Is Seidl's plan optimal for five particles with a Gaussian repulsion?

On a continuous line, the unit cells from x = 0 to 11 have constant densities ρ = A 0.1, B 0.2, C 0.4, D 0.6, E 0.8, F 0.9, G 0.8, H 0.6, J 0.3, K 0.2, L 0.1. Pairs at distance d repel with w = exp(−d²/2.25). V is the least mean repulsion of any plan, a joint distribution of the 5 positions with density ρ.

Bounds on V are rounded outwards (lower ones down, upper ones up), and percentages come from the printed numbers. Numbers after “at least” are rounded down, and those after “within” up, as is the constant κ.

With ∫xρ = 27.2 and ∫x²ρ ≈ 172.467, the mean d² of a pair is at most (1/2)(172.467 − 739.84/5) ≈ 12.25, which would need a fixed centre of mass. As w is falling and convex in d², V ≥ 0.043.

The running totals of ρ are 0.1, 0.3, 0.7, 1.3, 2.1, 3, 3.8, 4.4, 4.7, 4.9, 5. Seidl's plan puts particles where they reach t, t + 1, t + 2, t + 3 and t + 4, for t uniform in (0, 1), moving linearly through
t | positions | repulsion, at the unrounded positions
0 | 0, 3.5, 4.88, 6, 7.33 | 1.591
0.1 | 1, 3.67, 5, 6.13, 7.5 | 1.630
0.3 | 2, 4, 5.22, 6.38, 7.83 | 1.768
0.4 | 2.25, 4.13, 5.33, 6.5, 8 | 1.786
0.7 | 3, 4.5, 5.67, 6.88, 9 | 1.703
0.8 | 3.17, 4.63, 5.78, 7, 9.5 | 1.653
0.9 | 3.33, 4.75, 5.89, 7.17, 10 | 1.615
1 | 3.5, 4.88, 6, 7.33, 11 | 1.590
Integrating over t gives V ≤ 1.682. The plan would be optimal if w were convex in d, but w is concave below d ≈ 1.06. The tangent at d = 1.69 stays under w down to 0, and using it on that stretch makes w convex and gives V ≥ 1.593. The two differ because neighbours come within 1.13.

A plan on cell centres becomes a continuous one, with the same distances, when all particles slide together across their cells. This one gives V ≤ 1.845:
probability | cells | d | repulsion, rounded
0.1 | ADEGH | 3, 4, 6, 7, 1, 3, 4, 2, 3, 1 | 1.5080
0.2 | BDFFH | 2, 4, 4, 6, 2, 2, 4, 0, 2, 2 | 1.8475
0.1 | CEEGH | 2, 2, 4, 5, 0, 2, 3, 2, 3, 1 | 2.3547
0.3 | CEFGJ | 2, 3, 4, 6, 1, 2, 4, 1, 3, 2 | 1.8277
0.1 | DEGGK | 1, 3, 3, 6, 2, 2, 5, 0, 3, 3 | 2.0525
0.1 | DEGHL | 1, 3, 4, 7, 2, 3, 6, 1, 4, 3 | 1.5080
0.1 | DFFHK | 2, 2, 4, 6, 0, 2, 4, 2, 4, 2 | 1.8475

For a lower bound, take any plan and round each coordinate up or down at random, independently and without bias, to a mesh of spacing h. That adds a variance of h²/6 on average, so if w″ ≤ κ the repulsion rises by at most κh²/6 for each pair, or 5κh²/3 in all. Here w″ peaks at d² = 3.375, and κ = 0.397 suffices. Whatever the plan, each cell's weight goes equally to its ends, giving node occupations m. So for any potential u on the nodes, the rounded plan costs at least the mesh bound, Σmu + min(repulsion − Σu), minimized over all their configurations. For h = 1, with an optimal u rounded:
x = 0, 1, 2, 3, 4, 5, 6, 7, 8, 9, 10, 11: m = 0.05, 0.15, 0.3, 0.5, 0.7, 0.85, 0.85, 0.7, 0.45, 0.25, 0.15, 0.05; u = 0, 0.097, 0.266, 0.812, 1.339, 1.49, 1.47, 1.301, 0.755, 0.248, 0.079, 0
Rounded down, Σmu is 5.2779 and the minimum is −3.4939, with particles at 3, 4, 6, 7 and 9.

Finer meshes, with upper bounds from sliding plans across cells of side h (the best of which stands for V in gap/V), give
h | nodes | mesh bound | 5κh²/3, rounded up | V ≥ | V ≤ | gap/V | time
1 | 12 | 1.784 | 0.662 | 1.122 | 1.845 | 43% | 0.03 s
1/2 | 23 | 1.706 | 0.166 | 1.540 | 1.720 | 11% | 0.1 s
1/4 | 45 | 1.687 | 0.042 | 1.645 | 1.693 | 2.8% | 2 s

The best of these bounds are 1.645 ≤ V ≤ 1.682, so Seidl's plan is within 2.3%, but not proved optimal. Changing the range in w = exp(−d²/s), and taking the better of the mesh h = 1/4 and the bounds from Seidl's plan:
s | V ≥ | V ≤ | Seidl's plan | which is
0.25 | 0.007403 | 0.007404 | 0.007404 | optimal, as the tangent at d = 0.57 leaves w unchanged at all its distances
1 | 0.608614 | 0.608616 | 0.608616 | within 0.00033%, but not proved optimal
6.25 | 3.68564 | 3.70722 | 3.71076 | too high by at least 0.095%
20.25 | 6.3958 | 6.4071 | 6.4633 | too high by at least 0.87%